Raising a lower bound with many small moment matrices: 4 electrons in 4 orbitals of triplet propadienone with its C2–C3 bond stretched to 2.65 Å

Triplet propadienone (C₃H₂O, SMILES C=C=C=O, with its heavy atoms numbered from the left), with its C2–C3 bond stretched from 1.27 to 2.65 Å. It lies in the yz plane. Bond lengths in Å: C3–O 1.19. We keep 4 electrons in 4 localized ROHF/6-31G* orbitals of the triplet, and freeze the other 24. Filled in the mean field: 1 = σ(C2–C3). Half filled: 2 = py(C2), 3 = πx*(C3–O). Empty: 4 = σ*(C2–C3).

Let a_p and b_p remove an up and a down electron from orbital p, and E_pq = a_p†a_q + b_p†b_q. Then H = Σ h_pq E_pq + ½ Σ (pq|rs) (E_pq E_rs − δ_qr E_ps) is defined by these rounded integrals, with h_pq = h_qp and (pq|rs) = (qp|rs) = (rs|pq). Any others are set to zero. That can drop small repulsion integrals. With that and the rounding, this H is only a model of the active space. Energies are in millihartree.
h11 = −1706, h22 = −1244, h33 = −1184, h44 = −1464, h14 = 39
(11|11) = 471, (11|22) = 318, (11|33) = 394, (11|44) = 451, (22|22) = 564, (22|33) = 181, (22|44) = 441, (33|33) = 508, (33|44) = 330, (44|44) = 533
(12|12) = 17, (13|13) = 51, (14|14) = 159, (24|24) = 29, (34|34) = 25
(11|14) = −53, (22|14) = 135, (33|14) = −128, (44|14) = 56
(12|24) = 21, (13|34) = −34

E₀ is the lowest energy of this finite-basis H for N↑ = 3 up and N↓ = 1 down electrons. Write u_p = a_p†a_p and d_p = b_p†b_p for the occupations. ⟨H⟩ is linear in the moments, the expectation values of normal-ordered products, which make up the reduced density matrices (RDMs). As H is real, we can take the state to be real, so that a product and its adjoint have the same moment. Minimizing ⟨H⟩ over all values of the moments that meet a chosen set of necessary conditions is a semidefinite program, and gives a lower bound (the variational 2-RDM method, or bootstrap).

The N-representability conditions that we impose are:
- Sum rules: ⟨(N↑ − 3)X⟩ = ⟨(N↓ − 1)X⟩ = 0, where X is 1, a_p†a_q or b_p†b_q.
- Box bounds: a product of occupations has a moment between 0 and 1, and any other moment is within ±0.5.
- ⟨A†A⟩ ≥ 0 for each single operator A that is a product of one or two creators or annihilators.
- The square O†O has ⟨O†O⟩ ≥ 0 for every real combination O of the operators in a chosen basis, so that their moment matrix ⟨A†B⟩ is positive semidefinite. It has a block for each way of changing N↑ and N↓: a†a (with b†b and 1), a†b, b†a, aa, ba, bb, a†a†, a†b†, b†b†, a, b, a† and b†. Complete blocks give the P (pair), Q (hole pair) and G (particle–hole) conditions.

This H is small enough to diagonalize, so we do that first. To make a trial state, we take the main kets of the exact lowest state, and optimize and round their amplitudes. This trial state, which we don't normalize, gives an upper bound. In its kets, pq creates the singlet pair a_p†b_q† + a_q†b_p†, pp creates a_p†b_p†, and a lone p creates a_p†.
ψ = 200|11 2 4⟩ − 73|44 1 2⟩ + 18|33 1 2⟩ − 18|33 2 4⟩
Its energy is U ≈ −3947.254, and its correlation energy, counted from the determinant of its most occupied natural orbitals, is 8.4. The orbitals hold 1.86, 1.00, 0.03 and 1.11 electrons. By the gap we mean U minus the lower bound, and by a gain or loss a rise or fall of the lower bound. We also solve with complete blocks beforehand, and use that bound and E₀ to judge our progress and decide when to stop.

We start with an empty basis. The bound is then −5817.

Small matrices are cheaper than large ones, so instead of enlarging that basis we now choose small sets of operators of one type, and require each set's own moment matrix to be positive semidefinite. Sets may overlap. A step can start a new set, extend one, or merge two, and its cost is the number of new entries below the diagonal. At each step we look for moves that would rule out the current minimizer, and shortlist them by cheap estimates that use ψ. We try each candidate by solving again, and keep the one that gains most for its cost. Those that we show or work through are picked afterwards: the best of each sort of move, and a random sample of the others. Choices are made before rounding, and ties or very near ties are broken arbitrarily. Gains, losses and computed bounds follow from the rounded gaps, so a very small gain or loss shows as zero. Moments, matrix entries, weights and other diagnostics are each rounded from unrounded values, so they can disagree in the last digits, or show as zero when small. Numbers are computed in floating point unless they are called proved. Proved bounds are rounded outwards, and the windows between them come from the printed numbers, as do percentages. By the minimizer we mean the optimal moments, taken near their analytic centre if they aren't unique.

Steps 1 to 9, showing only what we keep:
step | gap | choice | cost | gain
1 | 1870 | start {a1†a2†, a2†a4†} | 1 | 202
2 | 1668 | start {b2b1, b4b2} | 1 | 208
3 | 1460 | start {a1†a4, d2} | 1 | 188
4 | 1272 | start {a1†a4, b1†b4} | 1 | 159
5 | 1113 | start {a1†b4, a4†b4} | 1 | 112
6 | 1001 | start {a2†b1, a2†b4} | 1 | 103
7 | 898 | start {a1†b4, a4†b1} | 1 | 137
8 | 761 | start {a3†b1, a3†b4} | 1 | 122
9 | 639 | start {a1†b1, a1†b4} | 1 | 76

The dual solution is a certificate: it writes ⟨H⟩ as the bound plus nonnegative terms, such as weighted squares. A term's slack is its value in ψ, so the slacks add up to the gap and show where the bound, or ψ, falls short. In a tight certificate, an operator's square can therefore have a large weight only if the operator nearly annihilates ψ. A certificate's split into squares isn't unique, so squares that we quote in different places can come from different splits.

Step 10. The gap is 563. We try 23 candidates, and show 7.
Slack in each block or other part of the certificate, leaving out any that rounds to zero: box bounds 531, single operators 5, a†a 21, a†b 6.
Terms with most slack, taking at most one from each block: 138(0.5 − ⟨d3a1†a4⟩) has 68; 102(0.5 + ⟨a1†b3†b1a3⟩) has 51; 102(0.5 + ⟨a1†b1†b3a3⟩) has 43.
The off-diagonal moments that lower the minimizer's energy most, relative to ψ, are ⟨u3b1†b4⟩ = 0.5 (0.00 in ψ; coefficient −256 in ⟨H⟩, counting every term with this moment), ⟨d3a1†a4⟩ = 0.5 (0.01 in ψ; coefficient −256 in ⟨H⟩), ⟨u1b1†b4⟩ = 0.5 (−0.32 in ψ; coefficient −106 in ⟨H⟩) and ⟨a1†b4†b1a4⟩ = −0.26 (0.00 in ψ; coefficient 318 in ⟨H⟩).
candidate | a violated O | ⟨O†O⟩ | in ψ | cost | gain
merge {a1†b4, a4†b4} and {a1†b4, a4†b1} | a4†b4 − 0.9 a4†b1 | −0.93 | 0 | 1 | 7
start {a4†a1, d3} | d3 − 0.8 a4†a1 | −0.64 | 0.007 | 1 | 66
start {a1†b3, a4†b3} | a1†b3 + a4†b3 | −1.0 | 0 | 1 | 71
start {a1†b4, a3†b3} | a3†b3 + 0.9 a1†b4 | −0.78 | 0 | 1 | 33
start {a3†b3, a4†b1} | a3†b3 + 0.8 a4†b1 | −0.66 | 0 | 1 | 33
start {b3a1, b1a3, b3a4} | b3a1 − b3a4 + 0.8 b1a3 | −2.4 | 0 | 3 | 151
start {b4a1, b3a3} | b3a3 − 0.9 b4a1 | −0.82 | 0.057 | 1 | 33
We start {a1†b3, a4†b3}.

Step 11. The gap is 492. We try 22 candidates, and show 6.
candidate | a violated O | ⟨O†O⟩ | in ψ | cost | gain
merge {a1†b4, a4†b4} and {a1†b4, a4†b1} | a4†b4 − 0.9 a4†b1 | −0.93 | 0 | 1 | 8
start {a1†a3, b4†b3} | b4†b3 − 0.8 a1†a3 | −0.67 | 0.019 | 1 | 34
start {a1†b1, a3†b3} | a3†b3 − 0.9 a1†b1 | −0.82 | 0 | 1 | 50
start {a3†b3, a4†b1} | a3†b3 + 0.9 a4†b1 | −0.77 | 0 | 1 | 34
start {b4a1, b3a3} | b3a3 − 0.9 b4a1 | −0.81 | 0.057 | 1 | 34
start {a2†b2†, a4†b4†} | a2†b2† + 0.9 a4†b4† | −0.77 | 0.006 | 1 | 28
We start {a1†b1, a3†b3}.

Step 12. The gap is 442. We try 24 candidates, and show 6.
candidate | a violated O | ⟨O†O⟩ | in ψ | cost | gain
merge {a1†b4, a4†b4} and {a1†b4, a4†b1} | a4†b4 − 0.9 a4†b1 | −0.94 | 0 | 1 | 8
merge {a1†b1, a1†b4} and {a1†b1, a3†b3} | a3†b3 + 0.9 a1†b4 | −0.80 | 0 | 1 | 32
start {a1†b3, a3†b4} | a1†b3 + 0.9 a3†b4 | −0.83 | 0.049 | 1 | 34
start {a1†b4, a3†b3} | a3†b3 + 0.9 a1†b4 | −0.80 | 0 | 1 | 32
start {a2†b4, a4†b2} | a2†b4 − a4†b2 | −1.0 | 0 | 1 | 29
start {a4†b1†, a4†b4†} | a4†b1† + 0.9 a4†b4† | −0.94 | 0.013 | 1 | 8
We start {a1†b3, a3†b4}.

Step 13. The gap is 408. We try 24 candidates, and show 5.
Slack by part: box bounds 378, a†a 20, a†b 10.
Terms with most slack: 102(0.5 + ⟨a1†b1†b3a3⟩) has 43; 68(0.5 − ⟨a1†b3†b4a3⟩) has 34; 68(0.5 − ⟨a3†b1†b3a4⟩) has 34.
Off the diagonal, the energy is lowered most by ⟨u3b1†b4⟩ = 0.5 (0.00 in ψ; coefficient −256 in ⟨H⟩), ⟨u2a1†a4⟩ = −0.5 (0.01 in ψ; coefficient 228 in ⟨H⟩), ⟨u1b1†b4⟩ = 0.42 (−0.32 in ψ; coefficient −106 in ⟨H⟩) and ⟨a1†b4†b1a4⟩ = −0.22 (0.00 in ψ; coefficient 318 in ⟨H⟩).
candidate | a violated O | ⟨O†O⟩ | in ψ | cost | gain
merge {a3†b1, a3†b4} and {a1†b3, a3†b4} | a1†b3 − 0.7 a3†b1 | −0.51 | 0.32 | 1 | 47
start {a1†b2, a2†b1} | a1†b2 − a2†b1 | −1.0 | 0 | 1 | 17
start {a1†b4, a3†b3} | a3†b3 + 0.9 a1†b4 | −0.81 | 0 | 1 | 32
start {a2†b1, a4†b2} | a2†b1 − a4†b2 | −1.0 | 0 | 1 | 21
start {a4†b1, a4†b4} | a4†b4 − 0.9 a4†b1 | −0.94 | 0 | 1 | 8
We merge {a3†b1, a3†b4} and {a1†b3, a3†b4}.

Step 14. The gap is 361. We try 22 candidates, and show 6.
The minimizer has ⟨a2†b4†b2a4⟩ = −0.5 (0.00 in ψ; coefficient 58 in ⟨H⟩), ⟨d2⟩ = 0.09, ⟨d4⟩ = 0.20, ⟨u2d2⟩ = 0 and ⟨u4d4⟩ = 0.19. For O = a4†b4 − 0.9 a2†b2,
⟨O†O⟩ = [⟨d4⟩ − ⟨u4d4⟩] + 0.81[⟨d2⟩ − ⟨u2d2⟩] + 1.8⟨a2†b4†b2a4⟩ = 0.01 + 0.07 − 0.90 = −0.82, against 0 in ψ.
candidate | a violated O | ⟨O†O⟩ | in ψ | cost | gain
merge {a1†b1, a1†b4} and {a1†b1, a3†b3} | a3†b3 + 0.9 a1†b4 | −0.85 | 0 | 1 | 33
start {a1†b4, a3†b3} | a3†b3 + 0.9 a1†b4 | −0.85 | 0 | 1 | 33
start {a2†b2, a4†b4} | a4†b4 − 0.9 a2†b2 | −0.82 | 0 | 1 | 27
start {a4†b1, a4†b4} | a4†b4 − 0.9 a4†b1 | −0.95 | 0 | 1 | 8
start {a2†b4†, a4†b2†} | a2†b4† + a4†b2† | −0.81 | 0.007 | 1 | 19
start {a3†b1†, a4†b3†} | a3†b1† − a4†b3† | −0.78 | 0.12 | 1 | 25
We merge {a1†b1, a1†b4} and {a1†b1, a3†b3}.

Step 15. The gap is 328. We try 23 candidates, and show 7.
candidate | a violated O | ⟨O†O⟩ | in ψ | cost | gain
merge {a1†b4, a4†b4} and {a1†b4, a4†b1} | a4†b4 − 0.9 a4†b1 | −1.0 | 0 | 1 | 7
start {a4†a2, b4†b2} | a4†a2 + b4†b2 | −0.78 | 0.007 | 1 | 18
start {a1†b2, a2†b1} | a1†b2 − a2†b1 | −1.0 | 0 | 1 | 17
start {a3†b3, a4†b1} | a3†b3 + 0.9 a4†b1 | −0.80 | 0 | 1 | 31
start {b2a2, b4a4} | b2a2 + 0.8 b4a4 | −0.68 | 0.074 | 1 | 28
start {b4a2, b2a4} | b2a4 + 0.9 b4a2 | −0.63 | 0.094 | 1 | 18
start {a2†b2†, a4†b4†} | a2†b2† + 0.9 a4†b4† | −0.81 | 0.006 | 1 | 28
We start {a3†b3, a4†b1}.

Step 16. The gap is 297.3. We try 22 candidates, and show 7.
Slack by part: box bounds 266, a†a 21, a†b 10.
Terms with most slack: 58(0.5 + ⟨a2†b4†b2a4⟩) has 29; 58(0.5 + ⟨a2†b2†b4a4⟩) has 29; 68(0.5 − ⟨a3†b3†b1a4⟩) has 29.
Off the diagonal, the energy is lowered most by ⟨u3b1†b4⟩ = 0.5 (0.00 in ψ; coefficient −256 in ⟨H⟩), ⟨u2a1†a4⟩ = −0.5 (0.01 in ψ; coefficient 228 in ⟨H⟩) and ⟨u1b1†b4⟩ = 0.48 (−0.32 in ψ; coefficient −106 in ⟨H⟩).
The minimizer has ⟨a1†b4†b2a2⟩ = −0.5 (0.00 in ψ; coefficient 42 in ⟨H⟩), ⟨d2⟩ = 0.14, ⟨d4⟩ = 0.23, ⟨u1d2⟩ = 0.14 and ⟨u2d4⟩ = 0.23. For O = a1†b2 − a2†b4,
⟨O†O⟩ = [⟨d2⟩ − ⟨u1d2⟩] + [⟨d4⟩ − ⟨u2d4⟩] + 2⟨a1†b4†b2a2⟩ = 0.00 + 0.00 − 1.00 = −1.00, against 0 in ψ.
candidate | a violated O | ⟨O†O⟩ | in ψ | cost | gain
merge {a1†b4, a4†b4} and {a1†b4, a4†b1} | a4†b4 − 0.9 a4†b1 | −0.93 | 0 | 1 | 7.7
start {a4†a3, b4†b3} | b4†b3 + 0.8 a4†a3 | −0.62 | 0.019 | 1 | 20.0
start {a1†b2, a2†b4} | a1†b2 − a2†b4 | −1.0 | 0 | 1 | 21.0
start {a2†b2, a4†b4} | a4†b4 − 0.9 a2†b2 | −0.77 | 0 | 1 | 24.9
start {a2†b4, a4†b2} | a2†b4 − a4†b2 | −1.0 | 0 | 1 | 29.0
start {a4†b1, a4†b4} | a4†b4 − 0.9 a4†b1 | −0.93 | 0 | 1 | 7.7
start {a2†b2†, a4†b1†} | a2†b2† + a4†b1† | −1.0 | 0.01 | 1 | 20.9
We start {a2†b4, a4†b2}.

Step 17. The gap is 268.3. We try 22 candidates, and show 5.
The minimizer has ⟨a2†b4†b2a4⟩ = −0.5 (0.00 in ψ; coefficient 58 in ⟨H⟩), ⟨u2⟩ = 0.86, ⟨d2⟩ = 0.14, ⟨u2u4⟩ = 0.64 and ⟨d2d4⟩ = 0. For O = b4†b2 + 0.9 a4†a2,
⟨O†O⟩ = [⟨d2⟩ − ⟨d2d4⟩] + 0.81[⟨u2⟩ − ⟨u2u4⟩] + 1.8⟨a2†b4†b2a4⟩ = 0.14 + 0.18 − 0.90 = −0.58, against 0.006 in ψ.
candidate | a violated O | ⟨O†O⟩ | in ψ | cost | gain
merge {a2†b1, a2†b4} and {a2†b4, a4†b2} | a2†b1 − a4†b2 | −1.0 | 0 | 1 | 21.0
start {a2†a1, b4†b2} | a2†a1 + b4†b2 | −0.73 | 0 | 1 | 14.0
start {a4†a2, b4†b2} | b4†b2 + 0.9 a4†a2 | −0.58 | 0.006 | 1 | 15.5
start {a2†b2, a4†b1} | a2†b2 − 0.9 a4†b1 | −0.60 | 0 | 1 | 12.9
start {a2†b2, a4†b4} | a4†b4 − 0.9 a2†b2 | −0.77 | 0 | 1 | 24.9
We start {a2†b2, a4†b4}.

Step 18. The gap is 243.4. We try 21 candidates, and show 4.
The minimizer has ⟨a1†b4†b2a2⟩ = −0.5 (0.00 in ψ; coefficient 42 in ⟨H⟩), ⟨d2⟩ = 0.16, ⟨d4⟩ = 0.25, ⟨u1d2⟩ = 0.16 and ⟨u2d4⟩ = 0.25. For O = a1†b2 − a2†b4,
⟨O†O⟩ = [⟨d2⟩ − ⟨u1d2⟩] + [⟨d4⟩ − ⟨u2d4⟩] + 2⟨a1†b4†b2a2⟩ = 0.00 + 0.00 − 1.00 = −1.00, against 0 in ψ.
candidate | a violated O | ⟨O†O⟩ | in ψ | cost | gain
merge {a2†b1, a2†b4} and {a2†b4, a4†b2} | a2†b1 − a4†b2 | −1.0 | 0 | 1 | 21.0
start {a1†b1, a2†b2} | a1†b1 − a2†b2 | −0.73 | 0 | 1 | 11.8
start {a1†b2, a2†b4} | a1†b2 − a2†b4 | −1.0 | 0 | 1 | 21.0
start {a3†b4, a4†b3} | a4†b3 − 0.9 a3†b4 | −0.85 | 0.049 | 1 | 24.9
We start {a3†b4, a4†b3}.

Step 19. The gap is 218.5. We try 21 candidates, and show 6.
Terms with most slack: 68(0.5 − ⟨a3†b3†b1a4⟩) has 29; 50(0.5 + ⟨a3†b4†b3a4⟩) has 25.
Off the diagonal, the energy is lowered most by ⟨u3b1†b4⟩ = 0.5 (0.00 in ψ; coefficient −256 in ⟨H⟩), ⟨u2a1†a4⟩ = −0.5 (0.01 in ψ; coefficient 228 in ⟨H⟩) and ⟨u1b1†b4⟩ = 0.5 (−0.32 in ψ; coefficient −106 in ⟨H⟩).
The minimizer has ⟨a3†b4†b3a4⟩ = −0.5 (0.00 in ψ; coefficient 50 in ⟨H⟩), ⟨d3⟩ = 0.03, ⟨d4⟩ = 0.25, ⟨u3d3⟩ = 0.01 and ⟨u4d4⟩ = 0.21. For O = a3†b3 − a4†b4,
⟨O†O⟩ = [⟨d3⟩ − ⟨u3d3⟩] + [⟨d4⟩ − ⟨u4d4⟩] + 2⟨a3†b4†b3a4⟩ = 0.02 + 0.04 − 1.00 = −0.94, against 0 in ψ.
candidate | a violated O | ⟨O†O⟩ | in ψ | cost | gain
merge {a2†b1, a2†b4} and {a2†b4, a4†b2} | a2†b1 − a4†b2 | −1.0 | 0 | 1 | 21.0
start {a4†a2, b1†b2} | b1†b2 + 0.9 a4†a2 | −0.55 | 0.006 | 1 | 9.9
start {a3†b3, a4†b4} | a3†b3 − a4†b4 | −0.94 | 0 | 1 | 23.2
start {a4†b1, a4†b4} | a4†b4 − 0.9 a4†b1 | −0.92 | 0 | 1 | 6.3
start {b4a3, b3a4} | b3a4 + 0.9 b4a3 | −0.72 | 0.007 | 1 | 20.7
start {a1†b4†, a2†b2†} | a2†b2† + 0.9 a1†b4† | −0.80 | 0.006 | 1 | 20.5
We start {a3†b3, a4†b4}.

Step 20. The gap is 195.3. We try 22 candidates, and show 8.
candidate | a violated O | ⟨O†O⟩ | in ψ | cost | gain
merge {a2†b1, a2†b4} and {a2†b4, a4†b2} | a2†b1 − a4†b2 | −1.0 | 0 | 1 | 21.0
merge {a3†b3, a4†b1} and {a3†b3, a4†b4} | a4†b4 − 0.9 a4†b1 | −0.87 | 0 | 1 | 9.6
start {a2†a4, b1†b2} | a2†a4 + b1†b2 | −0.68 | 0 | 1 | 11.2
start {a4†a2, b1†b2} | b1†b2 + 0.9 a4†a2 | −0.52 | 0.006 | 1 | 9.2
start {a1†b2, a2†b4} | a1†b2 − a2†b4 | −1.0 | 0 | 1 | 21.0
start {a4†b1, a4†b4} | a4†b4 − 0.9 a4†b1 | −0.87 | 0 | 1 | 5.3
start {b4a1, b2a2} | b2a2 + 0.9 b4a1 | −0.81 | 0.094 | 1 | 20.8
start {a1†b4†, a2†b2†} | a2†b2† + 0.9 a1†b4† | −0.80 | 0.006 | 1 | 20.6
We merge {a2†b1, a2†b4} and {a2†b4, a4†b2}.

Step 21. The gap is 174.3. We try 22 candidates, and show 4.
candidate | a violated O | ⟨O†O⟩ | in ψ | cost | gain
merge {a1†b4, a4†b4} and {a2†b2, a4†b4} | a1†b4 − a2†b2 | −0.69 | 0 | 1 | 12.2
merge {a3†b3, a4†b1} and {a3†b3, a4†b4} | a4†b4 − 0.9 a4†b1 | −0.87 | 0 | 1 | 9.6
start {a1†a2, b1†b2} | b1†b2 + 0.9 a1†a2 | −0.52 | 0.006 | 1 | 7.6
start {a1†b2, a2†b4} | a1†b2 − a2†b4 | −1.0 | 0 | 1 | 21.0
We start {a1†b2, a2†b4}.

Step 22. The gap is 153.3. We try 22 candidates, and show 5.
Terms with most slack: 68(0.5 − ⟨a3†b3†b1a4⟩) has 29; 42(0.5 + ⟨a1†b2†b4a2⟩) has 21.
The minimizer has ⟨a1†b2†b4a2⟩ = −0.5 (0.00 in ψ; coefficient 42 in ⟨H⟩), ⟨d2⟩ = 0.16, ⟨d4⟩ = 0.26, ⟨u1d4⟩ = 0.11 and ⟨u2d2⟩ = 0. For O = a1†b4 − a2†b2,
⟨O†O⟩ = [⟨d4⟩ − ⟨u1d4⟩] + [⟨d2⟩ − ⟨u2d2⟩] + 2⟨a1†b2†b4a2⟩ = 0.15 + 0.16 − 1.00 = −0.69, against 0 in ψ.
candidate | a violated O | ⟨O†O⟩ | in ψ | cost | gain
merge {a1†b4, a4†b4} and {a2†b2, a4†b4} | a1†b4 − a2†b2 | −0.69 | 0 | 1 | 12.2
merge {a3†b3, a4†b1} and {a3†b3, a4†b4} | a4†b4 − 0.9 a4†b1 | −0.87 | 0 | 1 | 9.6
add a2†b2 to {a1†b4, a4†b1} | a1†b4 − a2†b2 | −0.69 | 0 | 2 | 22.0
start {a2†b2, a4†b1} | a2†b2 − 0.9 a4†b1 | −0.56 | 0 | 1 | 10.4
start {a3†b1, a4†b3} | a4†b3 + 0.8 a3†b1 | −0.66 | 0.44 | 1 | 32.8
We start {a3†b1, a4†b3}.

Step 23. The gap is 120.5. We try 22 candidates, and show 7.
Slack by part: box bounds 92, a†a 21, a†b 8.
candidate | a violated O | ⟨O†O⟩ | in ψ | cost | gain
merge {a1†b4, a4†b4} and {a2†b2, a4†b4} | a1†b4 − a2†b2 | −0.71 | 0 | 1 | 13.4
add a2†b2 to {a1†b4, a4†b1} | a1†b4 − a2†b2 | −0.71 | 0 | 2 | 23.2
start {a2†a1, b1†b2} | a2†a1 + b1†b2 | −0.69 | 0 | 1 | 10.5
start {a1†b1, a2†b2} | a1†b1 − a2†b2 | −0.73 | 0 | 1 | 12.1
start {a1†b1, a4†b4} | a4†b4 − 0.9 a1†b1 | −0.32 | 0 | 1 | 30.1
start {a1†b2, a4†b2} | a1†b2 − a4†b2 | −0.40 | 0 | 1 | 17.3
start {a1†b2†, a2†b4†} | a2†b4† + 0.9 a1†b2† | −0.54 | 0.006 | 1 | 10.4
We start {a1†b1, a4†b4}.

Steps 24 to 30, showing only what we keep:
step | gap | choice | cost | gain
24 | 90.4 | merge {a1†b4, a4†b4} and {a2†b2, a4†b4} | 1 | 20.9
25 | 69.5 | start {a2†b2, a4†b1} | 1 | 18.5
26 | 51.0 | start {a1†b2, a2†b1} | 1 | 17.0
27 | 34.0 | start {a1†b1, a2†b2} | 1 | 10.0
28 | 24.00 | start {a1†b2, a4†b2} | 1 | 11.00
29 | 13.00 | merge {a3†b3, a4†b1} and {a3†b3, a4†b4} | 1 | 7.00
30 | 6.00 | merge {a2†b2, a4†b1} and {a1†b1, a2†b2} | 1 | 6.00

We stop here, because little is left to gain in this way. We end with 18 sets and 30 entries, for which the bound is −3947.257 and the gap is 0.003:
set | loss if removed
a1†a4, d2 | 0.000
a1†a4, b1†b4 | 0.000
a1†b4, a4†b1 | 159.0
a1†b3, a4†b3 | 68.1
a1†b3, a3†b1, a3†b4 | 234.4
a1†b1, a1†b4, a3†b3 | 135.7
a3†b4, a4†b3 | 23.69
a2†b1, a2†b4, a4†b2 | 139.3
a1†b2, a2†b4 | 21.00
a3†b1, a4†b3 | 30.4
a1†b1, a4†b4 | 14.44
a1†b4, a2†b2, a4†b4 | 165.0
a1†b2, a2†b1 | 17.00
a1†b2, a4†b2 | 13.55
a3†b3, a4†b1, a4†b4 | 66.0
a1†b1, a2†b2, a4†b1 | 44.0
b2b1, b4b2 | 208.0
a1†a2†, a2†a4† | 207.1
Merging all the sets of each type would take 96 entries and leave a gap of 0.003.

Completing every block, which gives all of P, Q and G, would leave a gap of 0.003. Adding the T1 and T2 conditions as well, ⟨O†O + OO†⟩ ≥ 0 for every cubic O, would leave 0.003.

For a proof in whole numbers, we take the conditions that we chose, and leave out operators or split blocks wherever that loses little. We then search for whole numbers near their sum-of-squares certificate for 100⟨H⟩, by lattice reduction and simulated annealing. Each Gram matrix Z below is given by its lower triangle. It is positive semidefinite, since in Gaussian elimination every pivot is positive, and so Σ Z_AB ⟨A†B⟩ ≥ 0.

a1†b4: 41801
a4†b1: −15900 7040
Pivots: 41801, 992

a1†b3: 6957
a4†b3: 6900 6847
Pivots: 6957, 3.5

a1†b3: 71869
a3†b4: 3400 49289
a3†b1: −5100 17700 6914
Pivots: 71869, 49128, 0.06

a1†b4: 16976
a1†b1: 10200 15028
a3†b3: 3400 −5100 12936
Pivots: 16976, 8899, 6522

a4†b3: 9813
a3†b4: −2500 637
Pivots: 9813, 0.09

a2†b4: 22974
a4†b2: −2900 12635
a2†b1: −8600 −2100 8014
Pivots: 22974, 12269, 3968

a1†b2: 19296
a2†b4: −2100 11721
Pivots: 19296, 11492

a4†b3: 37066
a3†b1: 3400 312
Pivots: 37066, 0.12

a1†b1: 19004
a4†b4: −15900 17742
Pivots: 19004, 4439

a1†b4: 18433
a4†b4: −11500 14850
a2†b2: −2100 −2900 5695
Pivots: 18433, 7675, 3146

a1†b2: 19589
a2†b1: −1700 4091
Pivots: 19589, 3943

a1†b2: 37543
a4†b2: −19400 20207
Pivots: 37543, 10182

a3†b3: 12990
a4†b4: −2500 4918
a4†b1: 3400 −700 1865
Pivots: 12990, 4437, 975

a2†b2: 6361
a1†b1: −1700 6288
a4†b1: −2100 −600 1915
Pivots: 6361, 5834, 991

b4b2: 184340
b2b1: −20800 179378
Pivots: 184340, 177031

a2†a4†: 216386
a1†a2†: −20800 201486
Pivots: 216386, 199487

Single squares, with |O|² = O†O: 48462|a3†b2|² + 56611|a2†b3|² + 188186|a2†a3†|²
Sum rules: (N↑ − 3)(95386 + 16500 u1 − 18800 a1†a4 − 187886 u2 + 17800 u3 + 12700 u4 + 55920 d1 + 9800 b1†b4 + 74368 d2 + 86726 d3 + 90810 d4) + (N↓ − 1)(−73311 + 31500 u1 − 11800 a1†a4 − 12015 u2 − 10000 u3 − 115999 d1 − 18800 b1†b4 − 210240 d2 − 31649 d3 − 114828 d4)
Subtract the averages of all these from 100⟨H⟩. For example, these coefficients of 100⟨H⟩ split as follows:
⟨b1†b4⟩: 7800 = 37200 (a†b) − 29400 (sum rules)
⟨u1b1†b4⟩: −10600 = −20400 (a†b) + 9800 (sum rules)
⟨a1†b1†b3a3⟩: 10200 = 10200 (a†b)
⟨u2b1†b4⟩: 27000 = 17200 (a†b) + 9800 (sum rules)
⟨u4b1†b4⟩: 11200 = 1400 (a†b) + 9800 (sum rules)
The remainder is −393211 − 1515⟨u2⟩ + 2227⟨d2⟩ + 2360⟨u1d2⟩ + 6103⟨u2d2⟩ + 706⟨u3d1⟩ + 2194⟨u3d2⟩ + 2116⟨u3d4⟩ + 2574⟨u4d2⟩ + 176961⟨d1d2⟩ + 181948⟨d1d3⟩ + 260027⟨d1d4⟩ + 259989⟨d2d3⟩ + 181928⟨d2d4⟩ + 176977⟨d3d4⟩, which by the box bounds is at least −394726.
So E₀ ≥ −394726/100. The computed bound was −3947.257, so this shorter proof gives up 0.003.

With the trial state, we have proved −3947.260 ≤ E₀ ≤ −3947.254, a window of 0.006, or 0.071% of ψ's correlation energy. Our earlier diagonalization gave E₀ ≈ −3947.257, so the lower bound is off by 0.003 and the upper by 0.003.